TM gap above band 5 of a centred rectangular photonic crystal of round rods, with plane group c2mm

Light in the plane of an infinite crystal obeys −∇²E = (2πν)² εE, for the field perpendicular to the plane, where ν is 1 over the vacuum wavelength. The cell is spanned by perpendicular vectors of lengths 1 and 0.8, with the extra translation (1/2, 1/2). With centres in fractional coordinates, ε = 9 in discs of radius 0.08 centred at (0.15, 0.15), (0.15, 0.85), (0.35, 0.35) and (0.35, 0.65); and ε = 2 elsewhere. Bound max ν₅(k) and min ν₆(k) over the Brillouin zone.

Bounds, including that on |k|, are rounded outwards (lower ones down, upper ones up). So are the percentages that bound gap/midgap, which come from the printed bounds on ν.

Wave vectors are listed in the reciprocal basis, so exp(2πi G·r) is periodic for integers G = (h, j) with h + j even, and |G|² = h² + 1.5625j². The discs fill f = 8×π×0.08²/0.8 ≈ 0.20106 of the cell. So ε has mean 3.407 and Fourier coefficients 7 × f F S, where F = 2J₁(x)/x at x = 2π|G| × radius, and S is the mean of exp(−2πi G·r) over the centres. These are the first few, with each entry calculated from unrounded values:

G | G² | x | F | S | coefficient
(1, 1) | 2.5625 | 0.80 | 0.921 | 0.345 | 0.448
(2, 0) | 4 | 1.01 | 0.879 | −0.309 | −0.382
(0, 2) | 6.25 | 1.26 | 0.815 | −0.309 | −0.355
(2, 2) | 10.25 | 1.61 | 0.709 | 0.095 | 0.095
(3, 1) | 10.5625 | 1.63 | 0.702 | −0.559 | −0.552
(1, 3) | 15.0625 | 1.95 | 0.594 | −0.559 | −0.467
(4, 0) | 16 | 2.01 | 0.573 | −0.809 | −0.652

Write [g] for a function's matrix in the kept plane waves. Ritz's method, with [ε], gives upper bounds. By Cauchy–Schwarz, multiplication by a positive g is at least the operator that is [1/g]⁻¹ on those waves and 0 on the rest. Apply that to g = c − ε, with a constant c > 9. The omitted waves then decouple and see ε = c. So replacing [ε] by c − [1/g]⁻¹ gives lower bounds, so long as each omitted wave has |k + G|² ≥ cν².

Symmetry and time reversal leave 1/4 of the zone, a quadrilateral with corners Γ = (0, 0), (1, 0), (1, 9/50) and (0, 41/50). There |k| ≤ 1.025, so c = (least omitted |G| − 1.025)²/1.38², rounded down, serves up to ν = 1.38. Where a coarse search puts the edges:

waves | next G² | c | ν₅ at about (0, 0.410) | ν₆ at (1/4, 0) | time
17 | 15.0625 | 4.28 | ≤ 1.050, no lower bound | ≤ 1.124, no lower bound | 4 ms
41 | 36 | 12.9 | [0.997, 1.030] | [1.019, 1.111] | 10 ms
131 | 104 | 44.1 | [1.0229, 1.0256] | [1.0920, 1.0977] | 39 ms
349 | 281 | 130 | [1.02476, 1.02524] | [1.0960, 1.0971] | 0.3 s

With 349 waves, the symmetry points and corners have:

k | vacuum ν² | ν₅ | ν₆
Γ | 0, 41/16 (×4), 4 (×2) | [0.983, 0.985] | [1.151, 1.153]
(1/2, 1/2) | 0.64 (×2), 2.64 (×2), 3.77 (×2) | [1.013, 1.015] | [1.121, 1.123]
(1, 0) | 1 (×2), 25/16 (×2), 89/16 (×4) | [0.949, 0.951] | [1.280, 1.282]
(1, 9/50) | 1.05 (×3), 2.18, 5.05 (×2) | [0.939, 0.941] | [1.291, 1.293]

The quadratic form is convex in k. So on a triangle, the top Ritz value in the centre's five lowest states is greatest at a corner, and bounds ν₅ from above. Five triangles give ν₅ ≤ 1.1142:

corners | its ν there
Γ, (1/2, 1/2), (0, 41/100) | 1.0598, 1.0651, 1.0618
Γ, (1, 0), (1/2, 9/100) | 1.1095, 1.0103, 0.9042
Γ, (1, 9/50), (1/2, 1/2) | 1.1142, 1.0092, 1.0596
(0, 41/100), (1/2, 1/2), (0, 41/50) | 1.0447, 1.0489, 0.9679
(1/2, 9/100), (1, 0), (1, 9/50) | 0.9229, 0.9625, 0.9527

For ν₆, take the lower-bound form, replace it by its tangent in k at the centre, and add a large penalty, of rank five, on its own five lowest states there. The least eigenvalue is then at most ν₆², and concave in k, so it's least at a corner. Five triangles give ν₆ ≥ 0.9685:

corners | its ν there
Γ, (1/2, 9/100), (1/2, 1/2) | 1.0177, 1.1210, 1.0738
Γ, (1/2, 1/2), (0, 41/50) | 1.0302, 1.0695, 1.2425
Γ, (1, 0), (1/2, 9/100) | 0.9685, 1.2365, 1.1409
(1/2, 9/100), (1, 0), (1, 9/50) | 1.1198, 1.2730, 1.2803
(1/2, 9/100), (1, 9/50), (1/2, 1/2) | 1.1279, 1.2515, 1.0678

Now bisect the worst cell repeatedly, each half keeping its parent's bound if that is better.

triangles | max ν₅ ≤ | min ν₆ ≥ | gap/midgap ≥ | time
2 + 2 | 1.2420 | 0.9053 | not proved | 0.2 s
5 + 5 | 1.1142 | 0.9685 | not proved | 0.5 s
20 + 20 | 1.0431 | 1.0877 | 4.1% | 2.0 s
80 + 80 | 1.0358 | 1.0958 | 5.6% | 9.3 s
240 + 240 | 1.0355 | 1.0959 | 5.6% | 29 s

So 1.0355 < ν < 1.0959 has no TM mode. Conversely ν₅ ≥ 1.0349 at about (0.008, 0.328) and ν₆ ≤ 1.0971 at (1/4, 0), which encloses both edges and limits the ratio to 5.9%. Before rounding, the cutoff's uncertainty in those two levels makes up 95% of the enclosures' combined width. Those two Ritz states hold 44% and 37% of their electric energy where ε = 9.

TE modes fill this gap: band 5 runs from below 0.999 at Γ to above 1.331 at (1, 0).

With 143 waves and other sizes:

radius | max ν₅ | min ν₆
0.065 | [1.073, 1.080] | [1.169, 1.175]
0.075 | [1.044, 1.050] | [1.119, 1.127]
0.085 | [1.019, 1.025] | [1.056, 1.067]
0.095 | [0.995, 1.001] | [0.989, 1.000]

Raising ε anywhere lowers every frequency, so 1.05 < ν < 1.056 stays free of TM modes even if each radius errs independently by up to 0.005.